Slowest relaxation of a stirred mixture of 4 species

N particles react by
2A ⇌ A + C, k = 6 forward, 2 back
2A ⇌ 2B, k = 1 forward, 1 back
2A ⇌ 2C, k = 9 forward, 1 back
A + C ⇌ B + D, k = 2 forward, 3 back
A + D ⇌ 2D, k = 4 forward, 2 back
at rates k·nn′/N, or k·n(n − 1)/N for like reactants. Bound the master equation's least nonzero decay rate Δ, over all compositions, as N → ∞.

All bounds are rounded outwards (lower ones down, upper ones up). The percentage width comes from the printed bounds.

Write dp/dt = −Hp/N. Detailed balance holds at A:B:C:D = 1:1:3:2, so H is similar to a sum of positive terms hᵢⱼ, one for each pair of particles. Two particles: H = [[32,−2,−2,0,−2], [−12,4,0,−3,0], [−2,0,2,0,0], [0,−2,0,3,0], [−18,0,0,0,2]] on AA,AC,BB,BD,CC; H = [[4,−4], [−4,4]] on AD,DD; and H = 0 on any other pair. So a pair term has norm at most 34.052.

Upper bounds. The fractions obey a′ = −26a² − 4ad + 2b² + 3bd + 2c² + 2d², b′ = 2a² + 2ac − 2b² − 3bd, c′ = 24a² − 4ac + 3bd − 2c², d′ = 2ac + 4ad − 3bd − 2d². Near an equilibrium, linear observables are eigenfunctions up to an error of order 1/√N, so each nonzero eigenvalue x of the linearized dynamics is at least Δ. Its matrix is minus the Jacobian. For example, by composition A:B:C:D,
1:1:3:2 has [[60,−10,−12,−7], [−10,10,−2,3], [−36,−6,16,−3], [−14,6,−2,7]]/7, x(49x³ − 651x² + 1656x − 760) = 0, so Δ ≤ 0.5895.

Lower bounds. H² sums products of pair terms that coincide (≥ 0), share one particle (T) or are disjoint (R ≥ 0). If T + tR ≥ κH for n particles and some fixed t, averaging over the n-subsets of N particles gives T + tR(n − 3)/(N − 3) ≥ κH(N − 2)/(n − 2). For large N the left side is at most H², so Δ ≥ κ/(n − 2).

Lower bounds on Δ as n grows. Knabe's version uses only the n-particle gap ε and the pair term's norm, and the other columns are κ/(n − 2):
n | largest matrix | gap ε of H ≥ | Knabe (ε − 34.052)/(n − 2) | t = 0 | t = 1 | t = 100 | seconds
3 | 20 | 0.1309 | none | fails (≈ −15) | fails (≈ −15) | fails (≈ −15) | 0.02
4 | 35 | 0.5346 | none | fails (≈ −8.9) | fails (≈ −6.8) | fails (≈ −3.0) | 0.02
5 | 56 | 1.199 | none | fails (≈ −6.3) | fails (≈ −3.5) | 0.181 | 0.03
7 | 120 | 2.644 | none | fails (≈ −3.5) | fails (≈ −1.5) | 0.477 | 0.05
10 | 286 | 4.43 | none | fails (≈ −1.6) | fails (≈ −0.54) | 0.535 | 0.3

So 0.535 ≤ Δ ≤ 0.5895, a width of 9.2% of the upper bound. A worst state (uncertified) at n = 10, t = 100 has mean composition 13:18:39:30%, against 14:14:43:29% for the best equilibrium above.